Weighted Anderson clusters for the spin-1 Heisenberg ladder with unequal diagonals

Each cell n ∈ ℤ has spins aₙ and bₙ of length 1 (ħ = 1), and

H = Σₙ [aₙ·aₙ₊₁ + bₙ·bₙ₊₁ + 0.5 aₙ·bₙ + 0.25 aₙ·bₙ₊₁ + 0.75 bₙ·aₙ₊₁].

Bound the ground-state energy per cell, e, by sharing each coupling among its copies in a finite cluster, equally and then optimally.

Gaps come from the printed, rounded bounds.

If the translates of K add up to H, then e is at least K's lowest level. All bounds are verified and rounded outwards. On the consecutive sites a₁, b₁, a₂, b₂ (written a₁…b₂), equal shares give

K = a₁·a₂ + b₁·b₂ + (1/4) (a₁·b₁ + a₂·b₂ + a₁·b₂) + (3/4) b₁·a₂.

For total spin 0, with a₁ + b₁ of length 0, 1 or 2, the matrix is [[−1, −2√3/3, 0], [−2√3/3, −2, −√15/6], [0, −√15/6, −4]]. The sectors of K begin at −4.2294 for total spin 0 (3 multiplets), −3.520 for 1 (6), −2 for 2 (6), 0.349 for 3 (3) and 3.5 for 4 (1). The lowest is a root of 4λ³ + 28λ² + 49λ + 9. So e ≥ −4.230.

On a₁…b₃, equal shares give

K = (1/2) (a₁·a₂ + a₂·a₃ + b₁·b₂ + b₂·b₃) + (1/6) (a₁·b₁ + a₂·b₂ + a₃·b₃) + (1/8) (a₁·b₂ + a₂·b₃) + (3/8) (b₁·a₂ + b₂·a₃).

The lowest sectors of K begin at −2.917 for total spin 0 (15 multiplets), −3.161 for 1 (36), −3.3904 for 2 (40) and −2.228 for 3 (29). So e ≥ −3.391.

The lowest multiplet has ⟨a₁·a₂⟩ = −1.419 and ⟨a₂·a₃⟩ = −1.377; ⟨b₁·b₂⟩ = −1.377 and ⟨b₂·b₃⟩ = −1.419; ⟨a₁·b₁⟩ = 0.92, ⟨a₂·b₂⟩ = 0.84 and ⟨a₃·b₃⟩ = 0.92. To first order, moving part of a positive coupling to a copy with a higher mean raises the level. Optimizing and rounding gives

K = 0.5 a₁·a₂ + 0.5 a₂·a₃ + 0.5 b₁·b₂ + 0.5 b₂·b₃ + 0.3 a₁·b₁ − 0.1 a₂·b₂ + 0.3 a₃·b₃ + 0.125 a₁·b₂ + 0.125 a₂·b₃ + 0.375 b₁·a₂ + 0.375 b₂·a₃.

The lowest sectors of K begin at −3.298 for total spin 0, −3.358 for 1, −3.374 for 2 and −2.226 for 3. So e ≥ −3.374. This cluster's −3.372 in the table below uses the shares before rounding.

Matrix-product states of bond dimension χ give e ≤ −2.846 (χ = 2), −3.126 (χ = 4), −3.165 (χ = 8), −3.186 (χ = 16), −3.191 (χ = 32) and −3.193 (χ = 48). For 8 of the 11 clusters tried, picked by their results, the table has the lower bound with equal shares, that level's total spin, and the bound with optimized shares. A gap is the distance to −3.193 as a fraction of |e| ≈ 3.193.

cluster | spins | states | equal shares | total spin | gap | optimized | gap | time
a₁…b₂ | 4 | 81 | −4.230 | 0 | 32% | −4.230 | 32% | 0.01 s
a₁…a₃ | 5 | 243 | −3.751 | 1 | 17% | −3.734 | 17% | 0.03 s
a₁…b₃ | 6 | 729 | −3.391 | 2 | 6.2% | −3.372 | 5.6% | 0.1 s
a₁…a₄ | 7 | 2187 | −3.446 | 1 | 7.9% | −3.366 | 5.4% | 0.2 s
a₁…b₄ | 8 | 6561 | −3.440 | 0 | 7.7% | −3.361 | 5.3% | 0.5 s
b₁…a₅ | 8 | 6561 | −3.488 | 0 | 9.2% | −3.360 | 5.2% | 1 s
a₁…a₅ | 9 | 19683 | −3.384 | 1 | 6.0% | −3.305 | 3.5% | 4 s
b₁…b₅ | 9 | 19683 | −3.384 | 1 | 6.0% | −3.305 | 3.5% | 4 s

So −3.305 ≤ e ≤ −3.193. The lower bound comes from the row b₁…b₅, whose shares are listed below. Optimized, a₁…b₃ already beats the −3.384 of nine spins with equal shares. On a₁…a₄ optimizing gains 0.080. With the rest kept equal, reweighting aₙ·aₙ₊₁ and bₙ·bₙ₊₁ alone recovers 16% of the unrounded gain; aₙ·bₙ alone, 24%; aₙ·bₙ₊₁ alone, 4%; bₙ·aₙ₊₁ alone, 49% (separate gains need not add up).

On b₁…b₅, the rounded shares below, listed from left to right, prove e ≥ −3.305. At the optimum, some state of the lowest level gives all copies of a term one mean. The means are uncertified.

term | copies' means at equal shares | new shares | common mean at the optimum | trial state
aₙ·aₙ₊₁ | −1.49, −1.21, −1.54 | 0.3, 0.47, 0.23 | −1.357 | −1.296
bₙ·bₙ₊₁ | −1.45, −1.32, −1.24, −1.49 | 0.15, 0.32, 0.39, 0.14 | −1.340 | −1.296
aₙ·bₙ | 0.92, 0.86, 0.81, 0.82 | 0.24, −0.23, 0.36, 0.13 | 0.900 | 0.885
aₙ·bₙ₊₁ | −0.91, −0.77, −0.75 | −0.01, 0.11, 0.15 | −0.904 | −0.796
bₙ·aₙ₊₁ | −1.30, −1.01, −1.01, −1.05 | 0.04, 0.26, 0.29, 0.16 | −1.109 | −1.126

Periodic rings have the uncertified energies per cell −3.3600 for 4 cells (below [−3.305, −3.193]) and −2.9076 for 5 (above).

With coupling J on bₙ·aₙ₊₁, the cluster a₁…b₃ has these rounded best shares. The upper bounds use χ ≤ 16.

J | equal-share bound | shares of aₙ·aₙ₊₁ | bₙ·bₙ₊₁ | aₙ·bₙ | aₙ·bₙ₊₁ | bₙ·aₙ₊₁ | e ≥ | e ≤
0.375 | −3.041 | 0.501, 0.499 | 0.499, 0.501 | 0.175, 0.15, 0.175 | 0.125, 0.125 | 0.1875, 0.1875 | −3.038 | −2.830
1.125 | −3.851 | 0.56, 0.44 | 0.44, 0.56 | 0.38, −0.26, 0.38 | 0.125, 0.125 | 0.5625, 0.5625 | −3.842 | −3.651
1.5 | −4.375 | 0.6, 0.4 | 0.4, 0.6 | 0.44, −0.38, 0.44 | 0.125, 0.125 | 0.75, 0.75 | −4.370 | −4.180
2.25 | −5.539 | 0.55, 0.45 | 0.45, 0.55 | 0.3, −0.1, 0.3 | 0.125, 0.125 | 1.125, 1.125 | −5.538 | −5.359